The spin of three strongly repelling electrons on an open sawtooth chain of 4 triangles

The nine sites have one orbital each, and the 12 bonds are 1–2–3–4–5, 1–6, 2–6, 2–7, 3–7, 3–8, 4–8, 4–9 and 5–9. The Hamiltonian is H = −t Σ hᵢⱼ + U Σ nᵢ↑nᵢ↓, where hᵢⱼ = Σσ (c†ᵢσ cⱼσ + h.c.) hops along a bond. Here t = −1, so energies are in units of |t|.

This finite Hubbard model holds three electrons, and E(S) is its lowest energy with total spin S. Which spin does the ground state have at large U, and from which U on can that be proved?

Each U that suffices for the proof is rounded up, as are bounds marked ≤, and any U up to which a trial state wins is rounded down. Ratios and percentages come from the printed numbers.

The one-electron levels are −1.82082, −1.48119, −1.28586, −1 (twice), 0.31111, 1.15927, 2.17009 and 2.94741. The fully polarized state fills the lowest three, for an energy of −4.5879 at any U. Let T be the hopping, P project on states with no doubly occupied site, and Q = 1 − P. At U = ∞ only PTP is left.

S | multiplets in P | in Q | lowest of T | lowest of PTP
1/2 | 168 | 72 | −5.1228 | −4.3933
3/2 | 84 | 0 | −4.5879 | −4.5879

The quartet wins at U = ∞, and since that state feels no repulsion, its energy E* ≈ −4.5879 is an upper bound at every U. For another spin, let γ be the height of PTP above E*, and κ the depth of T below E*, so that Q(H − E*)Q ≥ U − κ. With B = QTP, the Schur complement shows that this spin lies above E* once U > κ + ‖B(PTP − E*)⁻¹B†‖, and more crudely once U > κ + ‖B‖²/γ. For S = 1/2 the crude value is about 0.5349 + 13.66/0.1946. Keeping all of QHQ gives the exact U at which the spin passes E*. Each value is rounded up and verified (0.08 s in all), and covers every larger U.

S | κ | γ | ‖B‖² | U that suffices: crude | with the resolvent | with all of QHQ
1/2 | 0.5349 | 0.1946 | 13.66 | 70.8 | 5.63 | 1.97

So the ground state is a quartet for every U ≥ 1.97. The crude test asks for 36 times that, and the resolvent for 2.9 times. Trial states show where full polarization fails. Moving the top electron to the lowest orbital with its spin reversed gains 0.5350, and costs U times the double occupancy Σ⟨nᵢ↑⟩⟨nᵢ↓⟩ = 4×0.076×0.031 + 2×0.525×0.244 + 0.380×0.380 + 2×0.133×0.005 ≈ 0.411. A Gutzwiller factor g on the doubly occupied amplitudes trades one for the other.

g | ⟨T⟩ − E* ≤ | double occupancy ≤ | beats E* for U <
1 | −0.5349 | 0.41126 | 1.30
0.7 | −0.3850 | 0.25500 | 1.50
0.5 | −0.0590 | 0.14867 | 0.39
0.3 | 0.4960 | 0.05915 | never

The best state with one reversed spin beats E* up to U = 1.96. The threshold for full polarization therefore lies between 1.96 and 1.97. The table's best Gutzwiller state gets to 76% of the latter. Uncertified values of E(S) − E*, for the spins that depend on U, are:

U | S = 1/2
0.5 | −0.347
1 | −0.195
2 | 0.002
5 | 0.094
10 | 0.137

Other electron numbers N < 9 go the same way, where no spin has over 2600 multiplets.

N | E* | other S | κ | γ | ‖B‖² | U with the resolvent | with all of QHQ
2 | −3.3020 (S = 1) | 0 | 0.3396 | 0.1623 | 12.77 | 6.33 | 2.68
4 | −5.5879 (S = 2) | 0 | 1.0161 | 0.2598 | 22.41 | 5.76 | 1.95
4 | the same | 1 | 0.8208 | 0.1195 | 13.95 | 5.83 | 2
5 | −6.5879 (S = 5/2) | 1/2 | 1.3020 | 0.1681 | 23.28 | 6.09 | 1.83
5 | the same | 3/2 | 0.8208 | 0.0785 | 14.05 | 5.67 | 1.86